A ring of 14 squares around 1/6 of a flux quantum

A B C · ·
D ○ E · ·
F G H I J
K L M N ·

A flux f = 1/6 threads the hole ○, and the lettered unit squares are field-free, with Neumann walls. Bound the lowest eigenvalue λ₁ of the continuum magnetic Laplacian.

Bounds, including those on the difference between two levels, are rounded outwards (lower ones down, upper ones up). Gaps and that difference come from the printed bounds.

For an upper bound, let ψ have constant modulus, and let its phase change only across the strips from the hole to the outside: B, D and E of length 1; GL of length 2. They add like resistors, to Σ1/length = 7/2, so λ₁ ≤ (π/3)²/(14×7/2) ≤ 0.0224.

From below, split ψ into its means on the squares and a remainder, which costs at least π². That gives 1/λ₁ ≤ 1/a + 1/π², where a is the lowest level of the squares' graph Laplacian, with the phase π/3 on FG and KL. Less 0.0104, that matrix has these Gaussian pivots:

square | neighbours | diagonal | pivot
A | B D | 1.9896 | 1.990
B | A C | 1.9896 | 1.487
C | B E | 1.9896 | 1.317
D | A F | 1.9896 | 1.230
E | C H | 1.9896 | 1.177
F | D G K | 2.9896 | 2.140
G | F H L | 2.9896 | 2.522
H | E G I M | 3.9896 | 2.693
I | H J N | 2.9896 | 2.618
J | I | 0.9896 | 0.608
K | F L | 1.9896 | 1.407
L | G K M | 2.9896 | 1.439
M | H L N | 2.9896 | 1.378
N | I M | 1.9896 | 0.00095

All 14 are positive, so a > 0.0104 and λ₁ ≥ 0.0103. On Crouzeix–Raviart triangles of diameter h:

h | edges | Liu's bound | linear Ritz | gap/Ritz | time
1 | 95 | 0.0117 | 0.0154 | 24% | 10 ms
1/2 | 358 | 0.0126 | 0.0141 | 11% | 20 ms
1/4 | 1388 | 0.01299 | 0.01358 | 4.3% | 40 ms
1/8 | 5464 | 0.01316 | 0.01339 | 1.7% | 0.2 s

Given Liu's bound on a higher level, Lehmann–Goerisch with quartic elements encloses two.

f | graph bound | given | λ₁ | λ₂ | strips' bound
1/12 | 0.00265 | λ₃ ≥ 0.573 | 0.003382 to 0.003384 | 0.3362 to 0.3363 | π²/1764 ≤ 0.00560
1/6 | 0.0103 | λ₃ ≥ 0.572 | 0.01327 to 0.01328 | 0.3157 to 0.3159 | π²/441 ≤ 0.0224
1/4 | 0.0226 | λ₃ ≥ 0.571 | 0.02876 to 0.02877 | 0.2866 to 0.2867 | π²/196 ≤ 0.0504
1/3 | 0.0376 | λ₃ ≥ 0.57 | 0.04781 to 0.04782 | 0.2546 to 0.2547 | 4π²/441 ≤ 0.0896
5/12 | 0.0520 | λ₃ ≥ 0.57 | 0.06582 to 0.06583 | 0.2276 to 0.2277 | 25π²/1764 ≤ 0.140
1/2 | 0.0584 | λ₃ ≥ 0.57 | 0.07396 to 0.07398 | 0.2163 to 0.2164 | π²/49 ≤ 0.202

At f = 1/2 they avoid crossing by 0.142 to 0.143, and the lower quartic state has these probabilities, in percent and uncertified:

 0.4  0.3  1.9    ·    ·
 2.5    ○  5.1    ·    ·
 6.3  8.0  9.2 11.7 13.6
 8.5  9.5 10.8 12.2    ·